Energy bounds for the spin-1 XX–Heisenberg chain with random bonds

An infinite chain has spins Sₙ of length 1 (ħ = 1). A bond of type A adds 0.75 (SˣₙSˣₙ₊₁ + SʸₙSʸₙ₊₁) to H, and one of type B adds Sₙ·Sₙ₊₁. Each bond is independently A with probability 1/2. Bound the ground-state energy per site, e.

Bounds are rounded outwards (lower ones down, upper ones up). Gaps and percentages come from the printed numbers.

Share each term equally among the windows of three spins that hold it. H is the sum of the windows' operators, so e is at least the mean of their lowest levels.

bonds | frequency | operator | lowest level
AA | 1/4 | 0.375 (Sˣ₁Sˣ₂ + Sʸ₁Sʸ₂) + 0.375 (Sˣ₂Sˣ₃ + Sʸ₂Sʸ₃) | −3√6/8 ≈ −0.9186
AB | 1/4 | 0.375 (Sˣ₁Sˣ₂ + Sʸ₁Sʸ₂) + 0.5 S₂·S₃ | −1.2536
BA | 1/4 | 0.5 S₁·S₂ + 0.375 (Sˣ₂Sˣ₃ + Sʸ₂Sʸ₃) | −1.2536
BB | 1/4 | 0.5 S₁·S₂ + 0.5 S₂·S₃ | −1.5

So e ≥ −1.2315.

On four spins equal shares give −1.2216. Shares may depend on the word, if they still add up along the chain. These optimized and rounded ones do better:

bonds | frequency | operator | lowest level
AAA | 1/8 | 0.2 (Sˣ₁Sˣ₂ + Sʸ₁Sʸ₂) + 0.4 (Sˣ₂Sˣ₃ + Sʸ₂Sʸ₃) + 0.15 (Sˣ₃Sˣ₄ + Sʸ₃Sʸ₄) | −0.88296
AAB | 1/8 | 0.2 (Sˣ₁Sˣ₂ + Sʸ₁Sʸ₂) + 0.4 (Sˣ₂Sˣ₃ + Sʸ₂Sʸ₃) + 0.2 S₃·S₄ | −0.99453
ABA | 1/8 | 0.2 (Sˣ₁Sˣ₂ + Sʸ₁Sʸ₂) + 0.6 S₂·S₃ + 0.25 (Sˣ₃Sˣ₄ + Sʸ₃Sʸ₄) | −1.45709
ABB | 1/8 | 0.2 (Sˣ₁Sˣ₂ + Sʸ₁Sʸ₂) + 0.5 S₂·S₃ + 0.3 S₃·S₄ | −1.41872
BAA | 1/8 | 0.2 S₁·S₂ + 0.3 (Sˣ₂Sˣ₃ + Sʸ₂Sʸ₃) + 0.15 (Sˣ₃Sˣ₄ + Sʸ₃Sʸ₄) | −0.82554
BAB | 1/8 | 0.2 S₁·S₂ + 0.3 (Sˣ₂Sˣ₃ + Sʸ₂Sʸ₃) + 0.2 S₃·S₄ | −0.96133
BBA | 1/8 | 0.3 S₁·S₂ + 0.5 S₂·S₃ + 0.25 (Sˣ₃Sˣ₄ + Sʸ₃Sʸ₄) | −1.47254
BBB | 1/8 | 0.3 S₁·S₂ + 0.4 S₂·S₃ + 0.3 S₃·S₄ | −1.51698

So e ≥ −1.1913.

From above, cut the chain into blocks in symmetrized ground states, so that cut bonds average to zero. For example, open blocks have ground energies −1.061 for A, −2.000 for B, −2.681 for AAA, −3.413 for AAB, −3.213 for ABA, −3.859 for ABB, −4.234 for BAB and −4.646 for BBB. Cuts chosen from left to right, each after seeing the bonds of the longest allowed block and the next bond, give e ≤ −0.784 for blocks of up to 2 spins, −0.952 for 4, −1.010 for 6 and −1.038 for 8.

In the optimized lower bounds below, each window may pass to the next any operator on their common spins, which can beat the shares printed above. A gap is the distance to −1.038, as a fraction of |e| ≈ 1.038.

spins | words | equal shares | gap | optimized | gap | time
3 | 4 | −1.2315 | 19% | −1.210 | 17% | 0.3 s
4 | 8 | −1.2216 | 18% | −1.182 | 14% | 2 s

Hence −1.182 ≤ e ≤ −1.038. The lower bound comes from the optimized windows of four spins in this table, by a separate certificate that is not printed. As an uncertified estimate, a matrix-product state on a typical sample of 1500 bonds has −1.115 per site, which suggests that roughly 53% of this gap is the upper bound's.